A sum of squares for the Hubbard model on a hexagon

The operator cᵢσ removes an electron of spin σ, with nᵢσ = c†ᵢσcᵢσ and nᵢ = nᵢ↑ + nᵢ↓. Summing over both spins, over all sites and over the bonds 1–2, 1–6, 2–3, 3–4, 4–5, 5–6, H = −Σ t(c†ᵢσcⱼσ + h.c.) + Σ U nᵢ↑nᵢ↓. There are N particles. Enclose the lowest eigenvalue E₀ for
  (a) t = 1; U = 1; N = 6
  (b) t = 3; U = −2; N = 6

Bounds are rounded outwards (lower ones down, upper ones up). Percentages come from the rounded numbers as printed.

(a) The aim is to write the energy as a constant plus squares A†A, whose means cannot be negative. H is unchanged by complex conjugation, ↑ ↔ ↓ and the site permutations (1 2 3 4 5 6) and (1 3)(4 6). Average the ground state over the group that these generate, and write ≃ between operators that then have equal means. Then H ≃ −24c†₁↑c₂↑ + 6n₁↑n₁↓. Take
  A₁ = 3c₁↑ − 6c₂↑ + 6c₃↑ − 3c₄↑ + c₅↑ − n₅↓c₅↑
    A₁†A₁ = 9n₁↑ + 36n₂↑ + 36n₃↑ + 9n₄↑ + n₅↑ − n₅↑n₅↓ − (18c†₁↑c₂↑ − 18c†₁↑c₃↑ + 9c†₁↑c₄↑ − 3c†₁↑c₅↑ + 36c†₂↑c₃↑ − 18c†₂↑c₄↑ + 6c†₂↑c₅↑ + 18c†₃↑c₄↑ − 6c†₃↑c₅↑ + 3c†₄↑c₅↑ + 3n₅↓c†₁↑c₅↑ − 6n₅↓c†₂↑c₅↑ + 6n₅↓c†₃↑c₅↑ − 3n₅↓c†₄↑c₅↑ + h.c.) ≃ 91n₁↑ − 150c†₁↑c₂↑ + 90c†₁↑c₃↑ − 30c†₁↑c₄↑ − n₁↑n₁↓ + 6n₁↑c†₁↓c₂↓ − 18n₁↑c†₁↓c₃↓ + 12n₁↑c†₁↓c₄↓
  A₂ = 9c†₁↑ + 3c†₂↑ − 2c†₃↑ + 4c†₅↑ + 12c†₆↑ − 3n₆↓c†₆↑
    A₂†A₂ = 254 − 81n₁↑ − 9n₂↑ − 4n₃↑ − 16n₅↑ − 144n₆↑ − 63n₆↓ + 63n₆↑n₆↓ − (27c†₁↑c₂↑ − 18c†₁↑c₃↑ + 36c†₁↑c₅↑ + 108c†₁↑c₆↑ − 6c†₂↑c₃↑ + 12c†₂↑c₅↑ + 36c†₂↑c₆↑ − 8c†₃↑c₅↑ − 24c†₃↑c₆↑ + 48c†₅↑c₆↑ − 27n₆↓c†₁↑c₆↑ − 9n₆↓c†₂↑c₆↑ + 6n₆↓c†₃↑c₆↑ − 12n₆↓c†₅↑c₆↑ + h.c.) ≃ 254 − 317n₁↑ − 354c†₁↑c₂↑ − 92c†₁↑c₃↑ + 24c†₁↑c₄↑ + 63n₁↑n₁↓ + 78n₁↑c†₁↓c₂↓ + 18n₁↑c†₁↓c₃↓ − 12n₁↑c†₁↓c₄↓
  A₃ = 6 − 7n₃↑ − 3n₄↑ − 5c†₂↑c₃↑ + 5c†₃↑c₂↑ + 3n₂↑n₂↓ − 5n₃↑n₃↓
    A₃†A₃ = 36 + 25n₂↑ − 10n₃↑ − 27n₄↑ + 45n₂↑n₂↓ − 50n₂↑n₃↑ + 35n₃↑n₃↓ + 42n₃↑n₄↑ − 42n₂↑n₂↓n₃↑ − 18n₂↑n₂↓n₄↑ + 30n₃↑n₃↓n₄↑ − 30n₂↑n₂↓n₃↑n₃↓ − (35c†₂↑c₃↑ + 15n₂↓c†₂↑c₃↑ + 25n₃↓c†₂↑c₃↑ + h.c.) ≃ 36 − 12n₁↑ − 70c†₁↑c₂↑ + 80n₁↑n₁↓ − 8n₁↑n₂↑ − 80n₁↑c†₁↓c₂↓ − 12n₁↑n₁↓n₂↑ − 18n₁↑n₁↓n₃↑ − 30n₁↑n₁↓n₂↑n₂↓
  (Σn − 6) ≃ −6 + 12n₁↑, whose mean is 0
Let W = A₁†A₁ + A₂†A₂ + A₃†A₃ + 20(Σn − 6), and compare it with the energy term by term:
operator | coefficient in W | in 24H
c†₁↑c₂↑ | −150 − 354 − 70 = −574 | −576
n₁↑n₁↓ | −1 + 63 + 80 = 142 | 144
n₁↑ | 91 − 317 − 12 + 20·12 = 2 | 0
c†₁↑c₃↑ | 90 − 92 = −2 | 0
c†₁↑c₄↑ | −30 + 24 = −6 | 0
n₁↑c†₁↓c₃↓ | −18 + 18 = 0 | 0
n₁↑c†₁↓c₄↓ | 12 − 12 = 0 | 0
n₁↑c†₁↓c₂↓ | 6 + 78 − 80 = 4 | 0
n₁↑n₂↑ | −8 | 0
n₁↑n₁↓n₂↑ | −12 | 0
n₁↑n₁↓n₃↑ | −18 | 0
n₁↑n₁↓n₂↑n₂↓ | −30 | 0
1 | 254 + 36 + 20·(−6) = 170 | 0
So 24H ≃ W − 170 − 2n₁↑ − 2c†₁↑c₂↑ + 2c†₁↑c₃↑ + 6c†₁↑c₄↑ + 2n₁↑n₁↓ + 8n₁↑n₂↑ − 4n₁↑c†₁↓c₂↓ + 12n₁↑n₁↓n₂↑ + 18n₁↑n₁↓n₃↑ + 30n₁↑n₁↓n₂↑n₂↓. As ⟨W⟩ ≥ 0 and products of n's have means in [0, 1] and the other terms in [−½, ½], E₀ ≥ (−170 − 2 − 1 − 1 − 3 − 2)/24 = −179/24 ≥ −7.4584.

For an upper bound, fill the orthogonal orbitals (−2, −1, 1, 2, 1, −1), (0, 1, 1, 0, −1, −1) and (1, 1, 1, 1, 1, 1) with both spins. Then γᵢⱼ = ⟨c†ᵢcⱼ⟩ for one spin is the sum of vᵢvⱼ/|v|² over the orbitals v, so γ₁₁ = γ₂₂ = γ₃₃ = γ₄₄ = γ₅₅ = γ₆₆ = 1/2, γ₁₂ = γ₁₆ = γ₂₃ = γ₃₄ = γ₄₅ = γ₅₆ = 1/3. By Wick's theorem, ⟨nᵢnⱼ⟩ = γᵢᵢγⱼⱼ − γᵢⱼ², without the last term for opposite spins, so ⟨n₁↑n₁↓⟩ = ⟨n₂↑n₂↓⟩ = ⟨n₃↑n₃↓⟩ = ⟨n₄↑n₄↓⟩ = ⟨n₅↑n₅↓⟩ = ⟨n₆↑n₆↓⟩ = 1/4. This gives −24·(1/3) = −8 from the hopping and 6·(1/4) = 3/2 from the interaction. So ⟨H⟩ = −13/2 = −6.5.

Hence −7.4584 ≤ E₀ ≤ −6.5, a gap of 12% of the energy that the trial state gains by hopping (8). Numerically (uncertified) E₀ ≈ −6.6012, so the lower bound has 89% of the slack.

(b) Average as before. Then H ≃ −72c†₁↑c₂↑ − 12n₁↑n₁↓. Take
  A₁ = 5c₁↑ − 4c₂↑ + c₃↑ + c₄↑ − 3c₆↑ − n₁↓c₁↑
    A₁†A₁ = 25n₁↑ + 16n₂↑ + n₃↑ + n₄↑ + 9n₆↑ − 9n₁↑n₁↓ − (20c†₁↑c₂↑ − 5c†₁↑c₃↑ − 5c†₁↑c₄↑ + 15c†₁↑c₆↑ + 4c†₂↑c₃↑ + 4c†₂↑c₄↑ − 12c†₂↑c₆↑ − c†₃↑c₄↑ + 3c†₃↑c₆↑ + 3c†₄↑c₆↑ − 4n₁↓c†₁↑c₂↑ + n₁↓c†₁↑c₃↑ + n₁↓c†₁↑c₄↑ − 3n₁↓c†₁↑c₆↑ + h.c.) ≃ 52n₁↑ − 76c†₁↑c₂↑ + 20c†₁↑c₃↑ + 4c†₁↑c₄↑ − 9n₁↑n₁↓ + 14n₁↑c†₁↓c₂↓ − 2n₁↑c†₁↓c₃↓ − 2n₁↑c†₁↓c₄↓
  A₂ = 5c†₃↑ + 7c†₄↑ + 7c†₅↑ + 2c†₆↑ − n₁↓c†₁↑ + 3n₄↓c†₄↑
    A₂†A₂ = 127 + n₁↓ − 25n₃↑ − 49n₄↑ + 51n₄↓ − 49n₅↑ − 4n₆↑ − n₁↑n₁↓ − 51n₄↑n₄↓ − (35c†₃↑c₄↑ + 35c†₃↑c₅↑ + 10c†₃↑c₆↑ + 49c†₄↑c₅↑ + 14c†₄↑c₆↑ + 14c†₅↑c₆↑ − 5n₁↓c†₁↑c₃↑ − 7n₁↓c†₁↑c₄↑ − 7n₁↓c†₁↑c₅↑ − 2n₁↓c†₁↑c₆↑ + 15n₄↓c†₃↑c₄↑ + 21n₄↓c†₄↑c₅↑ + 6n₄↓c†₄↑c₆↑ − 3n₁↓n₄↓c†₁↑c₄↑ + h.c.) ≃ 127 − 75n₁↑ − 196c†₁↑c₂↑ − 98c†₁↑c₃↑ − 20c†₁↑c₄↑ − 52n₁↑n₁↓ − 68n₁↑c†₁↓c₂↓ + 12n₁↑c†₁↓c₃↓ + 14n₁↑c†₁↓c₄↓ + 6n₁↑n₄↑c†₁↓c₄↓
  (Σn − 6) ≃ −6 + 12n₁↑, whose mean is 0
Let W = 5A₁†A₁ + A₂†A₂ − 15(Σn − 6):
operator | in W | in 8H
c†₁↑c₂↑ | 5·(−76) − 196 = −576 | −576
n₁↑n₁↓ | 5·(−9) − 52 = −97 | −96
n₁↑ | 5·52 − 75 − 15·12 = 5 | 0
c†₁↑c₃↑ | 5·20 − 98 = 2 | 0
c†₁↑c₄↑ | 5·4 − 20 = 0 | 0
n₁↑c†₁↓c₂↓ | 5·14 − 68 = 2 | 0
n₁↑c†₁↓c₃↓ | 5·(−2) + 12 = 2 | 0
n₁↑c†₁↓c₄↓ | 5·(−2) + 14 = 4 | 0
n₁↑n₄↑c†₁↓c₄↓ | 6 | 0
1 | 127 − 15·(−6) = 217 | 0
So 8H ≃ W − 217 − 5n₁↑ − 2c†₁↑c₃↑ + n₁↑n₁↓ − 2n₁↑c†₁↓c₂↓ − 2n₁↑c†₁↓c₃↓ − 4n₁↑c†₁↓c₄↓ − 6n₁↑n₄↑c†₁↓c₄↓. Thus E₀ ≥ (−217 − 5 − 1 − 1 − 1 − 2 − 3)/8 = −115/4 = −28.75.

For an upper bound, fill the orthogonal orbitals (−2, −1, 1, 2, 1, −1), (0, 1, 1, 0, −1, −1) and (1, 1, 1, 1, 1, 1) with both spins. Then γ₁₁ = γ₂₂ = γ₃₃ = γ₄₄ = γ₅₅ = γ₆₆ = 1/2, γ₁₂ = γ₁₆ = γ₂₃ = γ₃₄ = γ₄₅ = γ₅₆ = 1/3. By Wick's theorem, ⟨n₁↑n₁↓⟩ = ⟨n₂↑n₂↓⟩ = ⟨n₃↑n₃↓⟩ = ⟨n₄↑n₄↓⟩ = ⟨n₅↑n₅↓⟩ = ⟨n₆↑n₆↓⟩ = 1/4. This gives −72·(1/3) = −24 from the hopping and −12·(1/4) = −3 from the interaction. So ⟨H⟩ = −27.

Hence −28.75 ≤ E₀ ≤ −27, a gap of 7.3% of the energy that the trial state gains by hopping (24). Numerically E₀ ≈ −27.1345, so the lower bound has 92% of the slack.